The mixture A₂B₂ in a one-dimensional trap, with Gaussian forces

Two bosons A of mass 4 and two bosons B of mass 1 move in ℝ, each with p²/2m + ½mx² (ħ = ω = 1). A pair at distance r has V = −exp(−r²/2.25) for AA, V = −2 exp(−r²/2.25) for AB and V = exp(−r²/2.25) for BB. E is the ground-state energy.

Bounds, including those on the pairs' levels, are rounded outwards (lower ones down, upper ones up). The gap and percentages come from the printed numbers.

The total mass is 8 + 2 = 10. Post's identity makes H − 1/2 a sum of pair terms ½wp² + ½kr² + V, with k = mm′/10 and w = (m + m′)²/(10mm′). Bazley's projection certifies their levels.
pair | number | k | w | √(wk) | first order | level ≥
AA | 1 | 8/5 | 2/5 | 0.8000 | 0.4000 − 0.9045 | −0.5120
AB | 4 | 2/5 | 5/8 | 0.5000 | 0.2500 − 1.6036 | −1.4576
BB | 1 | 1/10 | 2/5 | 0.2000 | 0.1000 + 0.7276 | 0.5472
So E ≥ 0.5 − 0.5120 − 4 × 1.4576 + 0.5472 = −5.2952.

The internal kinetic energy of A₂ and B₂ can be reshared, since any normalized mix of pᵢ − P/N, pⱼ − P′/N′ and two species' relative momentum is conjugate to r, with P and P′ their total momenta. A share s from N bosons of total mass M gives like pairs w = 4s/M, and n unlike pairs √w = Σ√(s(N − 1)²/Mn) + √((M + M′)²/10MM′n). A gives 0.59 (was 4/5) to AA and 0.41 (was 1/5) to AB; B gives 0.85 (was 4/5) to AB and 0.15 (was 1/5) to BB (0.42 s to optimize).
pair | w, rounded down | √(wk) | first order | level ≥
AA | 0.59 × 1/2 ≥ 0.29500 | 0.6870 | 0.3435 − 0.9164 | −0.5797
AB | [√(0.41 × 1/32) + √(0.85 × 1/8) + √(5/32)]² ≥ 0.69628 | 0.5277 | 0.2639 − 1.5879 | −1.4298
BB | 0.15 × 2 ≥ 0.30000 | 0.1732 | 0.0866 + 0.7517 | 0.5255
Now E ≥ 0.5 − 0.5797 − 4 × 1.4298 + 0.5255 = −5.2734.

From above take exp(−½Σar²), with a = 2 for AA, 0.79 for AB and −0.012 for BB. A pair has ⟨r²⟩ = (1/2)R and ⟨exp(−r²/2.25)⟩ = (1 + R/2.25)^(−1/2), where R is its resistance in a network of conductances a. Modes within A have stiffness 2 × 2 + 2 × 0.79 = 5.58 and within B have stiffness 2 × 0.79 − 2 × 0.012 = 1.556. Energies are rounded up.
pair | R | (1/4)a(1/m + 1/m′) | (1/4)kR | ⟨V⟩ | all such pairs
AA | 2/5.58 ≈ 0.3584 | 0.2500 | 0.1434 | −0.9287 | −0.5353
AB | (1/2)/5.58 + (1/2)/1.556 + 1/3.160 ≈ 0.7274 | 0.2469 | 0.0728 | −1.7386 | −5.6756
BB | 2/1.556 ≈ 1.2853 | −0.0060 | 0.0322 | 0.7978 | 0.8240
With the centre of mass, E ≤ −4.8869.

So −5.2734 ≤ E ≤ −4.8869. The gap 0.3865 is 4.5% of the trial state's Σ|⟨V⟩| = 8.68, and resharing closed 5% of Post's. Gaussians of the unrounded widths overshoot the reshared levels by totals of 0.0002 for AA, 0.0132 for AB and 0.3628 for BB, leaving 0.0103 for the trial state's extra kinetic energy and rounding. Attraction wins, as E is below the free 2. Without the trap this state has internal energy −5.853 or less, so some of the atoms bind by themselves.

Changing only AB gives:
V for AB | A's share to AB | Post | reshared | upper
2 exp(−r²/2.25) | 0.16 | 6.492 | 6.498 | 7.257
−exp(−r²/2.25) | 0.29 | −1.802 | −1.798 | −1.464
−4 exp(−r²/2.25) | 0.56 | −12.506 | −12.427 | −11.982